The monomer–dimer gas on the body-centred cubic lattice with two types of bond

The infinite body-centred cubic lattice has a site at each integer (r₁,r₂,r₃). Sites that differ by (1,0,0) or (0,1,0) share a bond of type 1, and those that differ by (0,0,1) or (1,1,1) share a bond of type 2. Dimers cover bonds, no two sharing a site, with activity 2z on type 1 and z on type 2, where z = 1. Bound the pressure p = lim (ln Z)/N per site.

Bounds are rounded outwards (lower ones down, upper ones up), and the gaps between them come from the printed numbers.

By Heilmann–Lieb the matching polynomial's roots are real, with squares x ≤ 4×11 = 44, as a path continues along bonds of total weight at most 11. So p is the mean of g(x) = ½ ln(1 + x), whose derivatives alternate in sign. By Godsil, ⟨xᵏ⟩ counts closed walks of length 2k on the tree of self-avoiding paths, each outward step weighted by its activity over z.

From any site, the paths of 1, 2, … steps weigh 12, 124, 1284, 12836, 128892, and the closed walks of 2, 4, … steps 12, 12² + 4×2×10 + 4×11 = 268, 12³ + 2×12×124 + 4×2×10² + 4×11² + 1284 = 7272, then 217380 and 6885672.
With twelve rings of 4 bonds per cell, of total weight 57, the mean first departs from that on the tree of all non-reversing paths at k = 4: 217836 − 8×57 = 217380.

For k = 0, 1, …, the moments mₖ = ⟨xᵏ⟩ begin 1, 12, 268, 7272, 217380, 6885672, 226672432, 7669385904. The means of (44 − x)xᵏ begin 32, 260, 4520, 102588, 2679048, 76297136.

A Gauss, Radau or Lobatto rule replaces the spectrum by a few weighted nodes with the same moments up to order K, fixing none, one or both ends of x's range as nodes. The others are the roots of a polynomial that is orthogonal under the weight which vanishes at those ends. The rule integrates a Hermite interpolant of g, whose remainder has one sign, so rules with a node at 0 give lower bounds and the others upper bounds.
K = 1: Lobatto gives (8/11) g(0) + (3/11) g(44), so p ≥ 0.519.
   Gauss gives g(12), so p ≤ 1.283.
K = 2: Radau gives (31/67) g(0) + (36/67) g(67/3), so p ≥ 0.846.
   Radau gives (256/287) g(65/8) + (31/287) g(44) ≈ 0.986 + 0.206, so p ≤ 1.192.
K = 3: Lobatto gives (963/2486) g(0) + 0.5619 g(226/13) + (193/3806) g(44) ≈ 0 + 0.8180 + 0.0965, so p ≥ 0.914.
   Gauss, from the roots of 31x² − 1014x + 3860, gives 0.6821 g(4.398) + 0.3179 g(28.31) ≈ 0.575 + 0.537, so p ≤ 1.112.
K = 4: Radau, from the roots of 965x² − 41229x + 335991, gives 0.29722 g(0) + 0.49624 g(10.96) + 0.20654 g(31.76) ≈ 0 + 0.616 + 0.360, so p ≥ 0.976.
   Radau, from the roots of 4815x² − 131726x + 390155, gives 0.6063 g(3.379) + 0.3682 g(23.98) + 0.02550 g(44) ≈ 0.448 + 0.592 + 0.049, so p ≤ 1.089.
K = 5: Lobatto, from the roots of 390155x² − 14553420x + 99062451, gives 0.26375 g(0) + 0.46823 g(8.958) + 0.25468 g(28.34) + 0.013340 g(44) ≈ 0 + 0.538 + 0.430 + 0.025, so p ≥ 0.993.
   Gauss, from the roots of 2699x³ − 142584x² + 1831755x − 3395676, gives 0.49475 g(2.2219) + 0.3621 g(16.70) + 0.14315 g(33.907) ≈ 0.2894 + 0.5203 + 0.2543, so p ≤ 1.064.

Gaps are relative to the last row's midpoint, p ≈ 1.03.
K | p ≥ | p ≤ | gap/p
6 | 1.012 | 1.056 | 4.3%
7 | 1.018 | 1.047 | 2.8%
8 | 1.025 | 1.044 | 1.8%
9 | 1.027 | 1.040 | 1.3%
These rules and 9 exact moments took 2 s. The Mayer series begins 6 − 67 + 1212 − 54345/2 ≈ −26022, with growing terms. At K = 8, knowing only x ≤ 88 gives p ≤ 1.046, and having no ceiling p ≤ 1.047, which multiply the gap by 1.1 and 1.2.

The covered share of the sites is ρ = ⟨zx/(1 + zx)⟩. Its derivatives in x alternate too, and the rules without the top node are Padé approximants. These are the first few.
ρ ≤ 12z/(1 + 12z) ≤ 0.9231
ρ ≥ 36z/(3 + 67z) ≥ 0.5142
ρ ≤ (372z + 3860z²)/(31 + 1014z + 3860z²) ≤ 0.8628
ρ ≥ (11580z + 236128z²)/(965 + 41229z + 335991z²) ≥ 0.6549
ρ ≤ (32388z + 987676z² + 3395676z³)/(2699 + 142584z + 1831755z² + 3395676z³) ≤ 0.8219
K = 9 gives 0.743 ≤ ρ ≤ 0.783. The Bethe approximation, which ignores rings, gives p ≈ 1.0322, and that is not excluded by the bounds.